Lower bounds from spin-reflection positivity for a C₁₁H₁₁ radical with one hexagon in the Pariser–Parr–Pople model

The molecule is C₁₁H₁₁, with the SMILES [CH2]C(C=C)=Cc1ccccc1. Its 11 carbons, numbered in that order, have one π orbital each, and the 11 bonds are 1–2–3–4, 5–6–…–11, 2–5 and 6–11. The Hamiltonian is H = −t Σ hᵢⱼ + U Σ nᵢ↑nᵢ↓ + Σ Vᵢⱼ(nᵢ − 1)(nⱼ − 1), where hᵢⱼ = Σσ (c†ᵢσ cⱼσ + h.c.) hops along a bond. Here t = 2.4 eV and U = 8 eV. The geometry is idealized as flat, with bonds of 1.4 Å, regular rings, radial bonds from the rings and 120° angles in the chains; 5–2–3–4, 3–2–5–6 and 2–5–6–11 are trans. The last sum has each pair of atoms once. At r Å apart, Vᵢⱼ is the screened form U/(2√(1 + 0.6117r²)) rounded to 0.01 eV, which at the shortest distances gives 2.70 eV at 1.40 Å, 1.87 eV at 2.42 Å and 1.66 eV at 2.80 Å.

E(M) is the lowest energy of this finite lattice model with 11 π electrons and Sᶻ = M, that is, with total spin at least M. We certify these energies and the spin gap.

Bounds are rounded outwards (lower ones down, upper ones up), unless marked ≈. Differences and percentages come from the printed numbers, and errors marked < are rounded up.

Atoms 1, 3, 5, 7, 9 and 11 form one sublattice, against five in the other, and we start from half the difference, M = 1/2. Exchange particles and holes for the down spins, with a sign on one sublattice. A state becomes a 462×462 matrix W, indexed by the occupations a of six up electrons and b of six down holes. H acts as L(W) = TW + WT + D∘W, where T is the spinless hopping, ∘ multiplies entries, and D(a, b) = ½Σᵢⱼ Vᵢⱼ(aᵢ − bᵢ)(aⱼ − bⱼ) with Vᵢᵢ = 8 eV. Moving one electron from atom 1 to 2 costs D = 8 − 2.7 = 5.3 eV. The matrix V has no eigenvalue below 4.63 eV, so the cross term −a·Vb is minus a Gram matrix.

Replacing a Hermitian W by |W| can't raise that term and changes no other, so some lowest state has W₀ ⪰ 0 (Lieb). If W ≻ 0 and L(W) ⪰ eW, then E(1/2) tr(W₀W) = tr(W₀L(W)) ≥ e tr(W₀W). This matrix form of Barta's bound needs only 462×462 factorizations for 213,444 amplitudes. The Hückel levels are ±5.248, ±4.351, ±2.888, ±2.400, ±1.669 and 0 eV. W = 1 has L(W) = 2T, so the lowest six give e ≈ 2×(−16.556) = −33.112 eV. The best determinant found gives −19.09524 eV and a converged Lanczos vector −21.09237 eV. Errors below are measured from the latter, as shares of the correlation energy between the two, 1.99713 eV.

The matrix exp(−βT) is a projected spin-density-wave state, and multiplying its entries by exp(−gD), a Jastrow factor, keeps it positive (β and g are in 1/eV). With tr W² = 1 and δ = 10⁻⁷ added to the diagonal, the largest e and the Rayleigh quotient bracket E(1/2) (a dash is below −100):

β | g = 0 | g = 0.02 | g = 0.05 | g = 0.07 | g = 0.1
0.2 | [−23.5, −16.8] | [−24.0, −16.2] | [−24.8, −15.0] | [−25.3, −14.1] | [−26.1, −12.7]
0.4 | [–, −19.4] | [−57, −19.7] | [−22.3, −19.6] | [−22.5, −19.2] | [−23.3, −18.3]
0.5 | [–, −19.4] | [−86, −20.0] | [−26.6, −20.29] | [−21.97, −20.16] | [−22.7, −19.5]
1 | [–, −18.8] | [–, −19.7] | [−55, −20.59] | [−42, −20.85] | [−36, −20.76]
2 | [–, −18.5] | [–, −19.4] | [−97, −20.41] | [−74, −20.73] | [−54, −20.74]
5 | [–, −18.4] | [–, −19.4] | [–, −20.37] | [–, −20.70] | [–, −20.72]

The best lower bound here, at β = 0.5 and g = 0.07, errs by 44%, and the best upper bound, at β = 1 and g = 0.07, by 12%. The latter state's own lower bound is worse than that of W = 1. Lanczos vectors grown from W = 1 needn't be positive, so δ is tuned for their lower bounds.

steps | least eigenvalue of W | δ | E(1/2) ≥ | error | E(1/2) ≤ | error
4 | −0.04 | 0.1 | −25.96 | 244% | −16.906 | 210%
8 | −0.01 | 0.1 | −23.52 | 122% | −20.556 | 27%
12 | −0.01 | 0.1 | −26.39 | 265% | −21.045 | 2.4%
16 | −0.001 | 0.03 | −26.24 | 258% | −21.0889 | 0.17%
24 | −4×10⁻⁵ | 3×10⁻⁴ | −22.44 | 67% | −21.09236 | 0.00050%
32 | −4×10⁻⁶ | 3×10⁻⁵ | −21.162 | 3.5% | −21.09237 | <0.0006%

After 88 Lanczos steps, W's eigenvalues begin 0.886, 0.227, 0.202, 0.178 and 0.121, and six of the 462 are below 10⁻⁷. With δ = 10⁻⁹ it proves −21.09239 ≤ E(1/2) ≤ −21.09237 eV, in 2.9 s. Other sectors go the same way.

M | size of W | free electrons | E(M) ≥ | E(M) ≤ | E(M) − E(M − 1)
1/2 | 462 | −33.112 | −21.0924 | −21.0923 | –
3/2 | 330 | −29.774 | −19.0160 | −19.0159 | [2.0763, 2.0765]
5/2 | 165 | −24.974 | −15.9112 | −15.9111 | [3.1047, 3.1049]
7/2 | 55 | −19.198 | −11.8577 | −11.8575 | [4.0534, 4.0537]
9/2 | 11 | −10.496 | −6.3700 | −6.3699 | [5.4875, 5.4878]
11/2 | 1 | 0.000 | 0.0000 | 0.0000 | [6.3699, 6.3700]

So the ground state is a doublet, and the lowest state of higher spin is 2.0763 to 2.0765 eV above it, against 3.338 eV for free electrons.